Closed-form bounds for a benzenoid C₃₃H₁₉ radical of eight rings in the Hubbard model

The molecule is C₃₃H₁₉, with the SMILES [CH]1C=Cc2c3ccccc3cc3c2c1cc1c2ccccc2c2c4ccccc4ccc2c31. Its 33 carbons, numbered in that order, have one π orbital each, and the 40 bonds are 1–2–…–33, 1–14, 4–13, 5–10, 12–33, 16–33, 17–22, 23–32 and 24–29. The Hamiltonian is H = −t Σ hᵢⱼ + U Σ nᵢ↑nᵢ↓, where hᵢⱼ = Σσ (c†ᵢσ cⱼσ + h.c.) hops along a bond. Here t = 1 and U = 4, so energies are in units of t.

We bracket E₀, the lowest energy of this finite lattice model with 33 π electrons, from the bond graph and its spectrum. Working figures are rounded, while bounds come from interval arithmetic.

Bounds are rounded outwards (lower ones down, upper ones up), and working figures to the nearest. Gaps and percentages come from the printed bounds.

The graph is bipartite, with the 17 atoms 1, 3, 5, 7, 9, 11, 13, 15, 17, 19, 21, 23, 25, 27, 29, 31 and 33 on one sublattice and 16 on the other, so by Lieb's theorem the ground state has spin 1/2. Its adjacency matrix A has one zero eigenvalue, and the others are ±x, where y = x² solves y¹⁶ − 40y¹⁵ + 719y¹⁴ − … + 8300 = 0. So x = 2.64239, 2.43917, 2.18594, 2.03249, 1.87804, 1.63217, 1.52774, 1.41421, 1.30844, 1.17457, 1.15151, 1, 0.92086, 0.75956, 0.68761 and 0.56442. Dropping the repulsion gives E₀ ≥ −2Σx ≥ −46.639.

Langer and Mattis's bound splits H − 33 by spin, into two copies of Tσ + Σsᵢ(nᵢσ − ½), where Tσ is one spin's hopping and sᵢ = 2nᵢ,−σ − 1 = ±1 is conserved. With s the diagonal matrix of those signs, each is at least −½tr√(A² + 1 − (As + sA)). Changing sign on one sublattice reverses only the last term, so by concavity it can be dropped:
E₀ ≥ 33 − tr√(A² + 1) ≈ 33 − 2(2.8253 + 2.6362 + 2.4038 + 2.2652 + 2.1277 + 1.9142 + 1.8259 + 1.7320 + 1.6468 + 1.5426 + 1.5251 + 1.4142 + 1.3594 + 1.2558 + 1.2136 + 1.1483) − 1 = −25.6722, and the certified bound is E₀ ≥ −25.673.

Counting closed walks avoids the eigenvalues. From tr A² = 80, Jensen's inequality gives E₀ ≥ 33 − 33√(80/33 + 1) ≥ −28.066. The graph has 40 bonds, 61 two-bond paths, 96 three-bond paths, 14 three-armed stars and eight 6-cycles, so tr A⁴ = 2×40 + 4×61 = 324 and tr A⁶ = 2×40 + 12×61 + 6×96 + 12×14 + 12×8 = 1652. The Gauss rule with these moments of y = x² has nodes at the roots of 1073y² − 7149y + 6796, 1.14865 and 5.51398, with weights 23.35708 and 9.64292. It can only overestimate √(y + 1), whose fourth derivative is negative, so E₀ ≥ −25.849, which recovers 93% of the 2.393 that Jensen lost.

For upper bounds, let the two spins fill the negative levels of −A with opposite staggered potentials ±Δ. At Δ = 1.5, with ω = √(x² + Δ²), each eigenvalue ±x contributes −x²/ω to the hopping energy and Δ/ω to the total staggered moment.

x | eigenvalues | ω | x²/ω | Δ/ω
2.64239 | 2 | 3.038 | 2.298 | 0.494
2.43917 | 2 | 2.863 | 2.078 | 0.524
2.18594 | 2 | 2.651 | 1.802 | 0.566
2.03249 | 2 | 2.526 | 1.635 | 0.594
1.87804 | 2 | 2.404 | 1.467 | 0.624
1.63217 | 2 | 2.217 | 1.202 | 0.677
1.52774 | 2 | 2.141 | 1.090 | 0.701
1.41421 | 2 | 2.062 | 0.970 | 0.727
1.30844 | 2 | 1.990 | 0.860 | 0.754
1.17457 | 2 | 1.905 | 0.724 | 0.787
1.15151 | 2 | 1.891 | 0.701 | 0.793
1.00000 | 2 | 1.803 | 0.555 | 0.832
0.92086 | 2 | 1.760 | 0.482 | 0.852
0.75956 | 2 | 1.681 | 0.343 | 0.892
0.68761 | 2 | 1.650 | 0.287 | 0.909
0.56442 | 2 | 1.603 | 0.199 | 0.936
0.00000 | 1 | 1.500 | 0.000 | 1.000

The hopping energy is −33.386, and the moment per atom is m = 0.7371. Each atom's double occupancy is (1 − mᵢ²)/4, and uneven moments only lower the total, so this spin-density wave's repulsion is at most 33(1 − m²) ≈ 15.071, and E₀ ≤ −18.314. A self-consistent unrestricted determinant reaches −18.365, with |n↑ − n↓| = 0.77 (1, 3, 9, 11, 15, 28, 30), 0.76 (2, 6, 7, 8, 18, 19, 20, 21, 25, 26, 27, 31), 0.68 (4, 5, 16, 17, 23, 33) and 0.67 (10, 12, 13, 14, 22, 24, 29, 32) on the atoms in brackets.

A product of singlets puts the six-electron ground state on the hexagons {1, 2, 3, 4, 13, 14}, {5, 6, 7, 8, 9, 10}, {16, 17, 22, 23, 32, 33} and {24, 25, 26, 27, 28, 29} (at most −3.6687 each) and the two-electron one on 11–12, 18–19, 20–21 and 30–31 (2 − √8 = −0.8284 each), and leaves one electron on atom 15. The other 12 bonds average to zero, so E₀ ≤ −17.988.

With the unrestricted determinant, −25.673 ≤ E₀ ≤ −18.365, a gap of 40% of that state's binding energy from separate atoms. Redoing the closed-form constructions at other U gives:

U | E₀ ≥ | ≤ spin-density wave | ≤ product of singlets | gap to the best of these
0.5 | −42.846 | −42.517 | −36.163 | 0.77%
1 | −39.459 | −38.396 | −32.650 | 2.8%
2 | −33.770 | −30.208 | −26.581 | 12%
8 | −16.723 | −9.759 | −10.080 | 66%
16 | −9.451 | −4.968 | −5.226 | 81%